Relaxation rate of a birth–death process with inflow

A count n = 0, 1, 2, … rises by one at rate b(n) = 3 (inflow) and falls by one at rate d(n) = 0.1n(n + 1) + 4 min(n, 1) (recombination with an excess partner + service). Bound the generator's gap Δ, with no cut-off on n.

Bounds are rounded outwards (lower ones down, upper ones up), and the constant B in Hardy's inequality is rounded up. Percentages come from the printed bounds.

For any observable f, the differences f(n+1) − f(n) decay under a tridiagonal matrix whose row n is −d(n), a(n) = b(n) + d(n+1), −b(n+1). Constants drop out, so its lowest level is Δ. A positive trial vector with successive ratios v(n) gives Chen's Barta-type bound Δ ≥ inf κ(n), κ = a(n) − d(n)/v(n−1) − b(n+1)v(n).
With v = 1, κ = 0.2n + 0.2 for n ≥ 1, and runs 4.2, 0.4, 0.6, 0.8, 1, 1.2, …. Its least value is at n = 1, so Δ ≥ 2/5.
With v = 6/5, κ = (n² + 13n + 16)/60 for n ≥ 1, and runs 3.6, 0.5, 23/30, 16/15, 1.4, 53/30, …. Its least value is at n = 1, so Δ ≥ 1/2.

From π(n+1)/π(n) = b(n)/d(n+1), the equilibrium π runs 0.374, 0.267, 0.174, 0.101, 0.050, 0.022, 0.0079, 0.0025, …, with median 1. Hardy's inequality gives Δ ≥ 1/(4B), where B is the largest product of a tail's probability and the resistance Σ1/(πb) between it and the median. From the unrounded π, the largest on each side are 1/b(0) = 1/3 for n = 0 and 0.18371 × 3.1574 for n ≥ 3. So Δ ≥ 1/(4 × 0.581) ≥ 0.430.

To force κ ≥ x, take p(n) = b(n+1)v(n) from the pivots p(n) = a(n) − x − b(n)d(n)/p(n−1):
n | b | d | a | p at x = 1.34, rounded down | at 1.35, up
0 | 3 | 0 | 7.2 | 5.86 | 5.85
1 | 3 | 4.2 | 7.6 | 4.109 | 4.097
2 | 3 | 4.6 | 8.2 | 3.501 | 3.482
3 | 3 | 5.2 | 9 | 3.204 | 3.17
4 | 3 | 6 | 10 | 3.042 | 2.972
5 | 3 | 7 | 11.2 | 2.956 | 2.785
6 | 3 | 8.2 | 12.6 | 2.937 | 2.417
7 | 3 | 9.6 | 14.2 | 3.054 | 0.9345
8 | 3 | 11.2 | 16 | – | −21.3
As p(7) ≥ b(8), continue with v = 1. Then κ(8 + j) − 1.34 ≥ 0.2j + 0.46 ≥ 0, so Δ ≥ 1.34. The pivot −21.3 shows that a finite block has a level at or below 1.35, so Δ ≤ 1.35.

The same two tests, with x optimized:
pivots kept | tail v | Δ ≥ | Δ ≤ | width over the best upper bound | seconds
2 | 5/4 | 0.769 | 3.85 | 230% | 0.03
4 | 9/8 | 1.291 | 1.89 | 45% | 0.02
6 | 1 | 1.3379 | 1.441 | 7.7% | 0.03
7 | 1 | 1.3391 | 1.378 | 2.9% | 0.02
9 | 1 | 1.34138 | 1.3444 | 0.23% | 0.02
11 | 1 | 1.34161 | 1.34174 | 0.0097% | 0.03
13 | 1 | 1.34162 | 1.34163 | <0.001% | 0.03

So 1.34162 ≤ Δ ≤ 1.34163, a width of under 0.001% of the upper bound. Hardy reaches 32% of that bound, and v = 6/5 reaches 37%. The test function n has ⟨b⟩/Var n ≈ 3.00/1.99, about 1.12 times that bound (uncertified).